Is there a gap in a qutrit chain with the moves 01 ↔ 10, 02 ↔ 11 ↔ 20 and 12 ↔ 21?

Each site of an infinite chain has the states |0⟩, |1⟩, |2⟩, and H = Σhᵢ, where hᵢ acts on 2 consecutive sites as P₁ + P₂ + P₃, with orthogonal projectors on
P₁: 2|01⟩ − 3|10⟩
P₂: |02⟩ − |11⟩ − |20⟩
P₃: |12⟩ − |21⟩
Bound Δ, the infimum of the positive spectrum over all finite defects and domain walls between zero-energy states.

Lower bounds on the levels εₘ are rounded down.

The moves conserve the count N(1) + 2N(2). Up to period 3, the repeating patterns on which no term acts are 0 and 2.

On 3 sites, h₁+h₂ splits the strings on which it acts into connected classes:
001 010 100: [[4,−6,0], [−6,13,−6], [0,−6,9]]/13, eigenvalues 0, 7/13, 19/13
002 011 020 101 110 200: [[13,−13,−13,0,0,0], [−13,25,13,−18,0,0], [−13,13,26,0,−13,−13], [0,−18,0,39,−18,0], [0,0,−13,−18,40,13], [0,0,−13,0,13,13]]/39, eigenvalues 0 (×2), 1/3, 7/13, 19/13, 5/3
012 021 102 111 120 201 210: [[63,−39,−36,0,0,0,0], [−39,65,0,−26,0,−26,0], [−36,0,80,−26,−26,0,0], [0,−26,−26,52,26,26,0], [0,0,−26,26,65,0,−39], [0,−26,0,26,0,50,−36], [0,0,0,0,−39,−36,93]]/78, characteristic polynomial x(6084x⁶ − 36504x⁵ + 83486x⁴ − 90584x³ + 46394x² − 8964x + 39), eigenvalues 0, 0.00445, 0.495, 0.821, 1.18, …
022 112 121 202 211 220: [[2,−2,0,−2,0,0], [−2,5,−3,2,0,0], [0,−3,6,0,−3,0], [−2,2,0,4,−2,−2], [0,0,−3,−2,5,2], [0,0,0,−2,2,2]]/6, eigenvalues 0 (×2), 1/3, 1/2, 3/2, 5/3
122 212 221: [[1,−1,0], [−1,2,−1], [0,−1,1]]/2, eigenvalues 0, 1/2, 3/2

Lower bounds. Let εₘ be the least nonzero level of m consecutive terms with open ends. Terms more than 1 apart commute, so their products are ≥ 0, and ‖h‖ ≤ 1. Squaring the block and adding its translates, as Knabe did, then gives Δ ≥ (mεₘ − 1)/(m − 1), which no length below makes positive. A semidefinite program also looks for a γ for which H² − γH splits into positive m-term pieces and positive distant products, so Δ ≥ γ.
m | largest matrix | εₘ ≥ | in the class of | unknowns in the program | γ | seconds
2 | 7 | 0.00445 | 012 | 3 | fails (≈ −0.98) | 0.02
3 | 19 | 0.00262 | 0122 | 47 | fails (≈ −0.12) | 0.04
4 | 51 | 0.00170 | 01222 | 477 | fails (≈ −0.044) | 0.2
5 | 141 | 0.00118 | 012222 | – | not run | 0.1

Upper bounds. H maps a finite defect in such patterns only to other shapes and positions of it, and any positive level among these is at least Δ (z is the Bloch phase per step, tried at ±1). A search of hundreds of defects for low levels gave these examples:
- …000 1 000… only hops, in steps of 1. On it 13H = 13 − 6z − 6z⁻¹. At z = 1 this is 1/13.
- …222 1 222… only hops, in steps of 1. On it 2H = 2 − z − z⁻¹. Its rank is 0 at z = 1 but 1 at z = −1. So a band rises continuously from zero, as about 0.50 times the squared change in wave number.

Hence Δ = 0, and no block of any length could give a positive bound.